Bottom of the lowest band, from local energies, in a tetragonal lattice with space group P4₂/nnm

A particle in the infinite continuum has H = −∇² + V, where

V = 2 C₁ + 4 C₂
C₁ = sin x sin z − sin y sin z
C₂ = cos x cos y cos z

The coordinates are the phases bᵢ·r of the cell's reciprocal basis, so ∇² = ∂x² + ∂y² + 0.75∂z², with energies in units of ħ²b₁²/2m. Reciprocal vectors G = (h, j, l) have integer entries, and |G|² = h² + j² + 0.75l². Bound the least energy E₀, which is measured from V's mean.

Bounds are rounded outwards (lower ones down, upper ones up). Percentages come from the printed numbers.

Term by term V ≥ −(2×2 + 4×1) = −8, and subdividing the cell proves V ≥ v = −4.01. To improve on E₀ ≥ −4.01, write H = (∇ + ∇S)†·(∇ + ∇S) + ε, with S real and periodic. Here ε = V + ∇²S − |∇S|² is the local energy of exp(−S). The first term is nonnegative and annihilates exp(−S), so min ε ≤ E₀ ≤ max ε (Barta).

Build S from C₁ and C₂. Each symmetrized wave C below has −∇²C = tC, so its coefficient in ∇Cᵢ·∇Cⱼ is that in CᵢCⱼ times (tᵢ + tⱼ − t)/2.

wave | t | size at most
C₁ | 1.75 | 2
C₂ | 2.75 | 1
C₃ = sin x sin y | 2 | 1
C₄ = cos 2z | 3 | 1
C₅ = cos 2x + cos 2y | 4 | 2
C₆ = sin x sin y cos 2z | 5 | 1
C₇ = cos 2x cos 2z + cos 2y cos 2z | 7 | 2
C₈ = cos 2x cos 2y | 8 | 1
C₉ = sin 2x cos y sin 2z − cos x sin 2y sin 2z | 8 | 2
C₁₀ = cos 2x cos 2y cos 2z | 11 | 1

C₁² = 1/2 − C₃ − (1/2) C₄ − (1/4) C₅ + C₆ + (1/4) C₇, so |∇C₁|² = 7/8 − (3/4) C₃ − (1/8) C₄ + (1/16) C₅ − (3/4) C₆ − (7/16) C₇
C₁C₂ = (1/4) C₉, so ∇C₁·∇C₂ = −(7/16) C₉
C₂² = 1/8 + (1/8) C₄ + (1/8) C₅ + (1/8) C₇ + (1/8) C₈ + (1/8) C₁₀, so |∇C₂|² = 11/32 + (5/32) C₄ + (3/32) C₅ − (3/32) C₇ − (5/32) C₈ − (11/32) C₁₀

For S = s₁C₁ + s₂C₂, ε has mean −0.875 s₁² − 0.34375 s₂², and its terms include C₁ times 2 − 1.75 s₁ and C₂ times 4 − 2.75 s₂.

The coefficients 8/7 and 16/11 would make ∇²S cancel V. Tuned for a term-by-term estimate, S = 0.33 C₁ + 0.79 C₂ gives
ε = −0.309821875 + 1.4225 C₁ + 1.8275 C₂ + 0.081675 C₃ − 0.083903125 C₄ − 0.065315625 C₅ + 0.081675 C₆ + 0.106153125 C₇ + 0.097515625 C₈ + 0.2281125 C₉ + 0.214534375 C₁₀.
The waves add up to at most 6.031 in size, so E₀ ≥ −6.35, which is no better than v.

Tuned for the true minimum, S = 0.61 C₁ + 0.82 C₂ gives
ε = −0.556725 + 0.9325 C₁ + 1.745 C₂ + 0.279075 C₃ − 0.05855 C₄ − 0.08629375 C₅ + 0.279075 C₆ + 0.22583125 C₇ + 0.1050625 C₈ + 0.437675 C₉ + 0.2311375 C₁₀.
At (π/2, 3π/2, 3π/2), ε ≈ −1.87, and subdivision proves −1.95 ≤ ε ≤ 1.9 everywhere.

Since min ε is concave in S, it can be maximized numerically, and then proved by subdivision. The listed waves join S in order of their terms' sizes in the last ε above. The shortfall is measured from the upper end of −1.4455 ≤ E₀ ≤ −1.4454, which Ritz's method and a Schur complement give in 683 fully symmetric functions (the ground state is positive, so it has that symmetry).

waves in S | rounded coefficients of C₁, C₂ | E₀ ≥ | relative shortfall | time
C₁ and C₂ | 0.61, 0.82 | −1.946 | 35% | 0.2 s
+ C₇, C₉ | 0.72, 1.00 | −1.736 | 20% | 0.4 s
+ C₃, C₆, C₁₀ | 0.77, 0.99 | −1.646 | 14% | 0.4 s
+ C₄, C₅, C₈ | 0.79, 1.0 | −1.571 | 8.7% | 0.4 s
+ 10 more from the previous row's ε | 0.87, 1.1 | −1.498 | 3.6% | 0.7 s
+ 20 more from the previous row's ε | 0.91, 1.2 | −1.472 | 1.8% | 1.4 s

Add one wave to C₁ and C₂ and optimize again, for six of the eight others. C₃ with a rounded coefficient of 0.17 gives E₀ ≥ −1.883 (removing 13% of the shortfall) and C₉ with 0.023 gives −1.854 (18%). C₅, C₆, C₇ and C₁₀ each remove little or nothing.

Second-order perturbation theory gives −2²×(1/2)/1.75 − 4²×(1/8)/2.75 ≈ −1.870, which is provably too low, by about 29% of |E₀|.